Is the CCSD density matrix that of any state? SnH₃⁺ with Sn–H1 at 2.9 Å, (6e, 7o)

The model geometry is planar D3h, with these bond lengths in Å: each Sn–H 1.69. From there Sn–H1 is set to 2.9 Å, the pieces moving rigidly. H is the Coulomb Hamiltonian of 6 electrons in the 7 natural orbitals of a ¹A₁ CASSCF/def2-SVP (core potential on Sn) solution, with 9 inner orbitals (4 a₁, 1 a₂, 2 b₁, 2 b₂) kept full. This finite model is defined by its integrals in double precision, and its lower bounds say nothing about the continuum.

Orbitals (C2v labels; main atomic weights):
1 (a₁): σ(Sn–H2, Sn–H3); Sn 5s 59%, H2/H3 1s 36%
2 (b₂): σ(Sn–H2, Sn–H3); H2/H3 1s 57%, Sn 5p 40%
3 (a₁): σ(Sn–H1); H1 1s 44%, Sn 5p 39%
4 (a₁): σ*(Sn–H1); H1 1s 54%, Sn 5p 21%
5 (a₁): σ*(Sn–H2, Sn–H3); H2/H3 1s 46%, Sn 5p 33%
6 (b₂): σ*(Sn–H2, Sn–H3); Sn 5p 52%, H2/H3 1s 41%
7 (b₁): Sn 5pπ

The determinant Φ with occupations |2220000⟩ lies at −214.6403 hartree. E is H's lowest singlet eigenvalue, in millihartree (mEh) from there, and −E will be called the correlation energy. Which positivity conditions do the CCSD moments break, and does that take the CCSD energy below E?

Energy bounds are rounded outwards (lower ones down, upper ones up), and the Hartree–Fock, MP2, CCSD and CCSD(T) energies towards E. The bounds' gaps, and the percentages that follow, come from the printed numbers.

⟨H⟩ is linear in the one- and two-electron density matrices (the moments), so its minimum under conditions that every state obeys is a lower bound, here certified in interval arithmetic. The minimizing moments are called the optimum. With annihilators a, occupations n = a†a and their total N, ⟨B†B⟩ ≥ 0 for any linear combination B of monomials aa (D), a†a† (Q) or a†a (G). For aaa (T1) or a†aa (T2), the three-electron terms cancel in ⟨B†B + BB†⟩ ≥ 0. The moments are spin-invariant, and obey the sum rules ⟨X(N − 6)⟩ = ⟨XS_z⟩ = 0 for X = 1 or a†a.

Full CI (152 ¹A₁ functions) gives a state Ψ with the leading weights |2220000⟩ 0.790, |2202000⟩ 0.170, |1120110⟩ 0.0049, |2020200⟩ 0.0045, |2021100⟩ 0.0042, |1121010⟩ 0.0030. Ψ proves E ≤ −106.884 and is numerically exact, so a lower bound's gap to that is its own slack. MP2, CCSD (iterated from the CISD amplitudes) and CCSD(T) are floating-point values for the same H, on the restricted Hartree–Fock solution that Φ relaxes to. Its HOMO–LUMO gap is 0.33 hartree. In mEh from Φ, it lies at −2.261, MP2 at −57.606, CCSD at −103.663 and CCSD(T) at −105.775.

The CCSD moments are symmetrized matrix elements between its left (Λ) and right states. They obey the sum rules and give its energy, but since the two states differ, squares need not be positive. Like the optima, they are uncertified. In this selection, n with no arrow counts both spins, and S is an orbital's spin.
rounded mean of | Ψ | CCSD | DQG+T1+T2 | DQG
n₁ | 1.972 | 1.976 | 1.972 | 1.963
n₂ | 1.957 | 1.963 | 1.957 | 1.952
n₃ | 1.638 | 1.661 | 1.638 | 1.625
n₄ | 0.363 | 0.341 | 0.364 | 0.363
n₅ | 0.034 | 0.031 | 0.035 | 0.041
n₆ | 0.022 | 0.020 | 0.022 | 0.028
n₇ | 0.012 | 0.009 | 0.013 | 0.028
a†₄↑a†₄↓a₃↓a₃↑ | −0.374 | −0.367 | −0.374 | −0.374
a†₅↑a†₅↓a₂↓a₂↑ | −0.074 | −0.074 | −0.074 | −0.074
a†₇↑a†₇↓a₁↓a₁↑ | −0.056 | −0.052 | −0.056 | −0.085
S₁·S₂ | −0.007 | −0.006 | −0.007 | −0.003
S₅·S₆ | −0.007 | −0.006 | −0.007 | −0.002

An eigenvalue is the least value of a condition's mean square over B with coefficients of norm 1. For the CCSD moments:
condition | eigenvalue | its operator B
D | −0.00043 | 0.60 a₅↓a₅↑ + 0.45 a₅↓a₄↑ − 0.45 a₅↑a₄↓ + 0.42 a₆↓a₆↑ + 0.14 a₄↓a₄↑ + …
Q | −0.00020 | 0.61 a†₁↑a†₂↓ − 0.61 a†₁↓a†₂↑ + 0.36 a†₂↑a†₃↓ − 0.36 a†₂↓a†₃↑ + …
G | −0.00034 | 0.41 a†₃↑a₅↑ + 0.41 a†₃↓a₅↓ + 0.36 a†₂↑a₆↑ + 0.36 a†₂↓a₆↓ + 0.35 a†₁↑a₅↑ + …
T1 | −0.00018 | 0.64 a₇↑a₂↓a₁↑ − 0.64 a₇↑a₂↑a₁↓ + 0.30 a₇↑a₃↓a₂↑ − 0.30 a₇↑a₃↑a₂↓ + …
T2 | −0.0013 | 0.39 a†₃↓a₄↓a₄↑ − 0.38 n₄↓a₃↑ − 0.37 n₄↑a₃↑ + 0.27 n₃↓a₃↑ − 0.26 n₅↓a₃↑ + …

CCSD violates D, for example on orbitals 1 [σ(Sn–H2, Sn–H3)], 3 [σ(Sn–H1)], 4 [σ*(Sn–H1)] and 5 [σ*(Sn–H2, Sn–H3)]. Take B₁ = a₃↑a₁↑ and B₂ = a₅↑a₄↑.
rounded mean of | Ψ | CCSD
B₁†B₁ = n₁↑n₃↑ | 0.807912 | 0.818651
B₂†B₂ = n₄↑n₅↑ | 0.002934 | 0.000170
B₁†B₂ = a†₁↑a†₃↑a₅↑a₄↑ | −0.012690 | −0.012226
In the last column the cross term's size exceeds the Cauchy–Schwarz limit √(0.818651×0.000170) = 0.011797. For B = B₁ + 58B₂, ⟨B†B⟩ = 0.818651 + 3364×0.000170 − 116×0.012226 = −0.027685, against 9.205848 in Ψ.

CCSD violates Q, for example on orbitals 1 [σ(Sn–H2, Sn–H3)], 3 [σ(Sn–H1)], 4 [σ*(Sn–H1)] and 5 [σ*(Sn–H2, Sn–H3)]. Take B₁ = a†₄↑a†₅↑ and B₂ = a†₁↑a†₃↑.
rounded mean of | Ψ | CCSD
B₁†B₁ = (1−n₄↑)(1−n₅↑) = 1 − n₄↑ − n₅↑ + n₄↑n₅↑ | 0.804162 | 0.814180
B₂†B₂ = (1−n₁↑)(1−n₃↑) = 1 − n₁↑ − n₃↑ + n₁↑n₃↑ | 0.002499 | 0.000173
B₁†B₂ = a₅↑a₄↑a†₁↑a†₃↑ = a†₁↑a†₃↑a₅↑a₄↑ | −0.012690 | −0.012226
In the last column the cross term's size exceeds the Cauchy–Schwarz limit √(0.814180×0.000173) = 0.011868. For B = B₁ + 58B₂, ⟨B†B⟩ = 0.814180 + 3364×0.000173 − 116×0.012226 = −0.022064, against 7.738758 in Ψ.

CCSD violates G, for example on orbitals 2 [σ(Sn–H2, Sn–H3)], 3 [σ(Sn–H1)], 4 [σ*(Sn–H1)] and 5, 6 [σ*(Sn–H2, Sn–H3)]. Take B₁ = a†₄↑a₃↓, B₂ = a†₂↑a₆↓ and B₃ = a†₃↑a₅↓.
rounded mean of | Ψ | CCSD
B₁†B₁ = n₃↓(1−n₄↑) = n₃↓ − n₃↓n₄↑ | 0.81382 | 0.82623
B₂†B₂ = (1−n₂↑)n₆↓ = n₆↓ − n₂↑n₆↓ | 0.00640 | 0.00580
B₃†B₃ = (1−n₃↑)n₅↓ = n₅↓ − n₃↑n₅↓ | 0.00425 | 0.00172
B₁†B₂ = a†₃↓a₄↑a†₂↑a₆↓ = −a†₂↑a†₃↓a₆↓a₄↑ | 0.01612 | 0.01715
B₁†B₃ = a†₃↓a₄↑a†₃↑a₅↓ = −a†₃↑a†₃↓a₅↓a₄↑ | 0.01868 | 0.02172
B₂†B₃ = a†₆↓a₂↑a†₃↑a₅↓ = −a†₃↑a†₆↓a₅↓a₂↑ | −0.00213 | −0.00215
For B = B₁ − 11B₂ − 24B₃, the last column gives ⟨B†B⟩ = 0.82623 + 121×0.00580 + 576×0.00172 − 22×0.01715 − 48×0.02172 − 528×0.00215 = −0.03631, against 1.66030 in Ψ.

The lower bounds L are:
conditions | L | gap over −E | seconds
DQ | −182.628 | 71% | 0.06
DQG | −117.455 | 9.9% | 0.1
DQG+T1 | −110.773 | 3.6% | 0.2
DQG+T1+T2 | −107.074 | 0.18% | 1.1
Each comes with an identity ⟨H⟩ − L = a sum of squares, which holds for any moments that obey the sum rules. Split by condition, the certificates found give, in mEh:
certificate | moments | D | Q | G | T1 | T2 | rounding | ⟨H⟩ − L
DQ | Ψ | 43.375 | 32.369 | – | – | – | 0.000 | 75.744
DQ | CCSD | 45.238 | 33.726 | – | – | – | 0.001 | 78.965
DQG | Ψ | 2.225 | 1.593 | 6.752 | – | – | 0.001 | 10.571
DQG | CCSD | 3.131 | 2.248 | 8.412 | – | – | 0.001 | 13.792
DQG+T1 | Ψ | 0.604 | 0.141 | 0.933 | 2.211 | – | 0.000 | 3.889
DQG+T1 | CCSD | 1.537 | 0.208 | 2.276 | 3.089 | – | 0.000 | 7.110
DQG+T1+T2 | Ψ | 0.008 | 0.015 | 0.001 | 0.030 | 0.136 | 0.000 | 0.190
DQG+T1+T2 | CCSD | 0.166 | 0.103 | 0.009 | 0.109 | 3.024 | 0.000 | 3.411

CCSD is at least 3.221 mEh above E (about 3.0% of −E), although no state has its moments. CCSD(T) is at least 1.109 mEh above E (about 1.0% of −E). MP2 is at least 49.278 mEh above E (about 46% of −E).